Freezing one spin at a time: a lower bound for a C₁₃H₁₃ cation with one hexagon in the Hubbard model

The neutral parent is C₁₃H₁₃, with the SMILES [CH2]C=C(C=C)C=Cc1ccccc1. Its 13 carbons, numbered in that order, have one π orbital each, and the 13 bonds are 1–2–3–4–5, 6–7–…–13, 3–6 and 8–13. The Hamiltonian is H = −t Σ hᵢⱼ + U Σ nᵢ↑nᵢ↓, where hᵢⱼ = Σσ (c†ᵢσ cⱼσ + h.c.) hops along a bond. Here t = 1 and U = 2, so energies are in units of t.

We bound E₀, the lowest energy of this finite lattice model with 12 π electrons, from below using only 13×13 matrices.

Bounds are rounded outwards (lower ones down, upper ones up), unless marked “about”. Gaps and percentages come from the printed numbers.

The Hückel levels are ±2.181, ±1.955, ±1.364, ±1 (twice), ±0.749 and 0, so 12 free electrons close a shell below a gap of 0.749. Minimizing the one-body part and the interaction separately gives about −16.50. From above, the best determinant found gives −10.925 and a matrix-product state of bond dimension 200 gives E₀ ≤ −11.832, a correlation energy of 0.907.

Every multiplet has a state with six electrons of each spin. Write H = H↑ + H↓, where H↑ has the up spins' one-body terms and half of the interaction. The down electrons don't move in H↑ (a Falicov–Kimball model), so its minimum is found by freezing them on six atoms, raising those by 1, and filling the lowest six levels. H↓ has the same minimum. There are 1,716 patterns, in 636 symmetry classes, and all were bounded in interval arithmetic in 0.05 s. These are the lowest eight and the highest two. A bond is cut if just one of its ends holds a frozen electron.

frozen on | equivalent patterns | bonds cut | moving electrons there | energy ≥
{1, 3, 5, 7, 9, 13} | 1 | 11 | 1.57 | −6.2280
{1, 3, 5, 7, 9, 11} | 2 | 11 | 1.58 | −6.2232
{1, 5, 7, 9, 11, 13} | 1 | 10 | 1.55 | −6.2060
{1, 3, 5, 9, 11, 13} | 1 | 11 | 1.58 | −6.1874
{1, 3, 5, 7, 10, 12} | 1 | 11 | 1.60 | −6.1857
{1, 3, 7, 9, 11, 13} | 2 | 12 | 1.62 | −6.1694
{1, 3, 5, 7, 9, 12} | 2 | 11 | 1.66 | −6.1631
{1, 3, 5, 7, 8, 10} | 2 | 10 | 1.65 | −6.1566
{6, 9, 10, 11, 12, 13} | 1 | 4 | 2.43 | −5.5619
{8, 9, 10, 11, 12, 13} | 1 | 1 | 2.49 | −5.4951

With {1, 3, 5, 7, 9, 13} frozen, the filled levels are −1.837, −1.570, −1.132, −0.618 (twice) and −0.453, and the next is 0.875. Before rounding, the filled levels add up to the table's first energy, so E₀ ≥ 2×(−6.2280) = −12.4560. That closes 87% of the distance from −16.50 to the upper bound and leaves 69% of the correlation energy.

Nothing yet makes the frozen and the moving electrons share one density, as the two spins do at Sᶻ = 0 in any multiplet. Adding Σ wᵢ(nᵢ↑ − nᵢ↓) to H↑ and subtracting it from H↓ leaves H unchanged, and keeps the halves mirror images. A moving electron now pays wᵢ and a frozen one −wᵢ. The table gives mean densities per spin and atom for the pattern above, each rounded on its own, and tuned values of w, with w₁ = 0.

equivalent atoms | frozen | moving | trial state | w
1, 5 | 1 | 0.22 | 0.44 | 0
2, 4 | 0 | 0.69 | 0.47 | 0.07
3 | 1 | 0.29 | 0.41 | 0.04
6 | 0 | 0.70 | 0.47 | 0.07
7 | 1 | 0.26 | 0.41 | 0.01
8 | 0 | 0.64 | 0.48 | 0.08
9, 13 | 1 | 0.29 | 0.48 | 0.06
10, 12 | 0 | 0.62 | 0.49 | 0.08
11 | 0 | 0.48 | 0.47 | 0.07

lowest patterns now | bonds cut | filled levels' sum ≥ | Σw over the pattern | energy ≥
{2, 4, 7, 9, 11, 13} | 12 | −5.7138 | 0.34 | −6.0538
{1, 3, 5, 6, 10, 12} | 9 | −5.7813 | 0.27 | −6.0513
{1, 3, 5, 9, 11, 13} | 11 | −5.8189 | 0.23 | −6.0489
{1, 3, 5, 8, 10, 12} | 12 | −5.7681 | 0.28 | −6.0481
{1, 5, 6, 8, 10, 12} | 11 | −5.7364 | 0.31 | −6.0464
{2, 4, 6, 9, 11, 13} | 12 | −5.6464 | 0.4 | −6.0464

So E₀ ≥ 2×(−6.0538) = −12.1076, and the gap shrinks by 56%, to 30% of the correlation energy. For other U and electron numbers N the same steps give:

U | N | a lowest pattern at w = 0 | bonds cut | E₀ ≥ | with tuned w | E₀ ≤ (determinant)
−4 | 12 | {2, 4, 6, 8, 10, 12} | 13 | −32.729 | −32.389 | −30.065
0.5 | 12 | {1, 3, 5, 7, 9, 13} | 11 | −15.303 | −15.196 | −15.102
4 | 12 | {1, 5, 7, 9, 11, 13} | 10 | −10.009 | −9.530 | −6.914
8 | 12 | {1, 5, 7, 9, 11, 13} | 10 | −7.563 | −7.021 | −4.228
16 | 12 | {1, 5, 7, 9, 11, 13} | 10 | −5.727 | −5.302 | −2.983
2 | 10 | {1, 5, 6, 7, 9} | 6 | −12.666 | −12.343 | −11.124
2 | 14 | {2, 4, 6, 8, 10, 11, 12} | 11 | −10.456 | −10.108 | −8.925